Inner projections for two electrons on a 3-sphere, with screened Coulomb repulsion

Two electrons on the surface of a 3-sphere in ℝ⁴ have H = −½(∇₁² + ∇₂²) + V, with V = 3/(0.25r + r³) along the chord r, for unit radius. E is the lowest level of symmetry ¹P°, whose states are functions of r times z₁ + z₂.

Bounds are rounded outwards (lower ones down, upper ones up). Gaps come from the printed numbers.

Write the state as f(r) times the free state with orbital momenta 0 and 1. On f, H = 3/2 + K + V, and means ⟨…⟩ have the weight r²(4 − r²)^(3/2) on [0, 2]. Here Krᵏ = ¼k(k + 6) rᵏ − k(k + 1) rᵏ⁻², so Kr = −2/r + (7/4)r and Kr² = −6 + 4r². Its levels are 0, 4, 10, … ⟨Krᵏ⟩ = 0 and ⟨r⟩ = μ = (128/35)/π ≈ 1.164105 give ⟨r⁻¹⟩ = (7/8)μ, ⟨r²⟩ = 3/2, ⟨r³⟩ = (16/9)μ, ⟨r⁴⟩ = 3, ⟨r⁵⟩ = (128/33)μ, ⟨r⁶⟩ = 7 and ⟨r⁷⟩ = (4096/429)μ.

Schwarz's inequality gives V ≥ |g⟩⟨g|/⟨g²/V⟩ for any g. Choosing g = (K − ε)f makes this weaker repulsion solvable: it lifts as many of K's levels above ε as the quadratic form G = ⟨fg⟩ + ⟨g²/V⟩ has negative directions. Try f = 1 + 6r, with Kf = −12/r + (21/2)r and 1/V = (0.25r + r³)/3:
⟨f²⟩ = ⟨1 + 12r + 36r²⟩ = 1 + 12μ + 54 = 55 + 12μ
⟨f Kf⟩ = ⟨−12/r − 72 + (21/2)r + 63r²⟩ = −(21/2)μ − 72 + (21/2)μ + 189/2 = 45/2
⟨(0.25r + r³)f²⟩ = ⟨(1/4)r + 3r² + 10r³ + 12r⁴ + 36r⁵⟩ = (1/4)μ + 9/2 + (160/9)μ + 36 + (1536/11)μ = 81/2 + (62435/396)μ
⟨(0.25r + r³)f Kf⟩ = ⟨−3 − 18r − (75/8)r² − (225/4)r³ + (21/2)r⁴ + 63r⁵⟩ = 231/16 + (1390/11)μ
⟨(0.25r + r³)(Kf)²⟩ = ⟨36/r + 81r − (3591/16)r³ + (441/4)r⁵⟩ = (63/2)μ + 81μ − 399μ + (4704/11)μ = (3105/22)μ.
So G ≈ 77.266 − 176.66ε + 74.679ε², negative from 0.579 to 1.786. Hence E − 3/2 ≥ 1.786.

At ε = 1.842, one level must be lifted:
f = 1 − 8.1r − r²
g = 16.2/r + 4.158 + 0.7452r − 2.158r²
⟨fg⟩ ≈ ⟨16.2/r − 127.062 − 49.1346r − 12.3521r² + 16.7346r³ + 2.158r⁴⟩ ≈ −145.180
⟨g²/V⟩ ≈ ⟨21.87/r + 11.2266 + 90.9328r + 39.5962r² + 12.3619r³ − 21.5087r⁴ − 5.40879r⁵ − 1.07209r⁶ + 1.55232r⁷⟩ ≈ 145.136.
G ≈ −0.044 < 0, so E − 3/2 ≥ 1.842. Bazley's projection on 1, 2, 4, 8 and 16 of K's eigenfunctions gives 1.270, 1.747, 1.8423, 1.84812 and 1.848403.

Building f from the first n of 1, r, r², …, with Rayleigh–Ritz in the same, encloses E − 3/2. Gaps are relative to V's shift of this level, about 1.85.
n | lower | upper | gap | time
2 | 1.831 | 1.862 | 1.7% | 50 ms
3 | 1.8423 | 1.8507 | 0.45% | 10 ms
4 | 1.8474 | 1.8487 | 0.070% | 10 ms
6 | 1.8484686 | 1.8484777 | 0.00049% | 30 ms
8 | 1.8484741 | 1.8484761 | 0.00011% | 30 ms
12 | 1.8484759131 | 1.8484759174 | 2.3×10⁻⁷% | 70 ms
So 3.3484759131 ≤ E ≤ 3.3484759174.